The monomer–dimer gas on the triakis triangular lattice with two types of bond

The infinite triakis triangular lattice has sites A, B and C in each cell (r₁,r₂). With a bare letter meaning cell 0, the bonds of type 1 are the translates of A–B, A–B(−1,0), A–B(0,−1), B–B(1,0), B–B(0,1) and B–B(1,−1); those of type 2 are the translates of B–C, B–C(−1,0) and B–C(0,−1). Dimers cover bonds, no two sharing a site, with activity 2z on type 1 and z on type 2, where z = 1/4. Bound the pressure p = lim (ln Z)/N per site.

Bounds are rounded outwards (lower ones down, upper ones up), and the gaps between them come from the printed numbers.

By Heilmann–Lieb the matching polynomial's roots are real, with squares x ≤ 4×20 = 80, as a path continues along bonds of total weight at most 20. So p is the mean of g(x) = ½ ln(1 + (1/4)x), whose derivatives alternate in sign. By Godsil, ⟨xᵏ⟩ counts closed walks of length 2k on the tree of self-avoiding paths, each outward step weighted by its activity over z.

From A, the paths of 1, 2, … steps weigh 6, 114, 1452, 16872, and the closed walks of 2, 4, … steps 6, 6² + 3×2×19 = 150, 6³ + 2×6×114 + 3×2×19² + 1452 = 5202, then 207942 and 8963634.
From B, the paths of 1, 2, … steps weigh 21, 258, 3000, 33504, and the closed walks of 2, 4, … steps 21, 21² + 3×2×4 + 6×2×19 + 3×2 = 699, 21³ + 2×21×258 + 3×2×4² + 6×2×19² + 3×2² + 3000 = 27537, then 1178883 and 52996437.
From C, the paths of 1, 2, … steps weigh 3, 60, 756, 8808, and the closed walks of 2, 4, … steps 3, 3² + 3×20 = 69, 3³ + 2×3×60 + 3×20² + 756 = 2343, then 92949 and 3992439.
With eight rings of 3 bonds per cell, of total weight 46, the mean first departs from that on the tree of all non-reversing paths at k = 3: 11786 − 6×46/3 = 11694.

For k = 0, 1, …, the moments mₖ = ⟨xᵏ⟩ begin 1, 10, 306, 11694, 493258, 21984170, 1014718374, 47981367290. The means of (80 − x)xᵏ begin 70, 494, 12786, 442262, 17476470, 744015226.

A Gauss, Radau or Lobatto rule replaces the spectrum by a few weighted nodes with the same moments up to order K, fixing none, one or both ends of x's range as nodes. The others are the roots of a polynomial that is orthogonal under the weight which vanishes at those ends. The rule integrates a Hermite interpolant of g, whose remainder has one sign, so rules with a node at 0 give lower bounds and the others upper bounds.
K = 1: Lobatto gives (7/8) g(0) + (1/8) g(80), so p ≥ 0.190.
   Gauss gives g(10), so p ≤ 0.627.
K = 2: Radau gives (103/153) g(0) + (50/153) g(153/5), so p ≥ 0.352.
   Radau gives 0.9597 g(247/35) + (103/2553) g(80) ≈ 0.4879 + 0.0614, so p ≤ 0.550.
K = 3: Lobatto gives 0.6364 g(0) + 0.3527 g(6393/247) + 0.01090 g(80) ≈ 0 + 0.3546 + 0.0166, so p ≥ 0.371.
   Gauss, from the roots of 103x² − 4317x + 11652, gives 0.8034 g(2.900) + 0.1966 g(39.01) ≈ 0.2190 + 0.2335, so p ≤ 0.453.
K = 4: Radau, from the roots of 2913x² − 169277x + 1773414, gives 0.5481 g(0) + 0.32794 g(13.712) + 0.12395 g(44.399) ≈ 0 + 0.2440 + 0.1545, so p ≥ 0.398.
   Radau, from the roots of 81373x² − 3080257x + 6874454, gives 0.7744 g(2.382) + 0.222123 g(35.4719) + 0.003456 g(80) ≈ 0.1809 + 0.2543 + 0.0053, so p ≤ 0.441.
K = 5: Lobatto, from the roots of x² − 54.161x + 506.56, gives 0.53028 g(0) + 0.32631 g(12.021) + 0.14250 g(42.140) + 0.00090500 g(80) ≈ 0 + 0.2264 + 0.1742 + 0.0014, so p ≥ 0.402.
   Gauss, from the roots of 972022x³ − 67808303x² + 1066347151x − 1280956060, gives 0.6839 g(1.308) + 0.2249 g(21.42) + 0.09115 g(47.03) ≈ 0.097 + 0.208 + 0.116, so p ≤ 0.421.

Gaps are relative to the last row's midpoint, p ≈ 0.412.
K | p ≥ | p ≤ | gap/p
6 | 0.408 | 0.419 | 2.7%
7 | 0.4088 | 0.4137 | 1.2%
8 | 0.4103 | 0.4131 | 0.68%
These rules and 8 exact moments took 0.7 s. The Mayer series begins 5/4 − 153/32 + 1949/64 − 246629/1024 ≈ −213.9, with growing terms. Over a range of z, K = 8 gives:
z | p ≥ | p ≤
1/16 | 0.184604 | 0.184629
1/8 | 0.28391 | 0.28426
1/4 | 0.4103 | 0.4131
1/2 | 0.560 | 0.573
1 | 0.728 | 0.768
5/2 | 0.968 | 1.085

The covered share of the sites is ρ = ⟨zx/(1 + zx)⟩. Its derivatives in x alternate too, and the rules without the top node are Padé approximants. These are the first few.
ρ ≤ 10z/(1 + 10z) ≤ 0.7143
ρ ≥ 50z/(5 + 153z) ≥ 0.2890
ρ ≤ (1030z + 11652z²)/(103 + 4317z + 11652z²) ≤ 0.5160
ρ ≥ (29130z + 801392z²)/(2913 + 169277z + 1773414z²) ≥ 0.3675
K = 8 gives 0.401 ≤ ρ ≤ 0.416. The Bethe approximation, which ignores rings, gives p ≈ 0.4119, and that is not excluded by the bounds.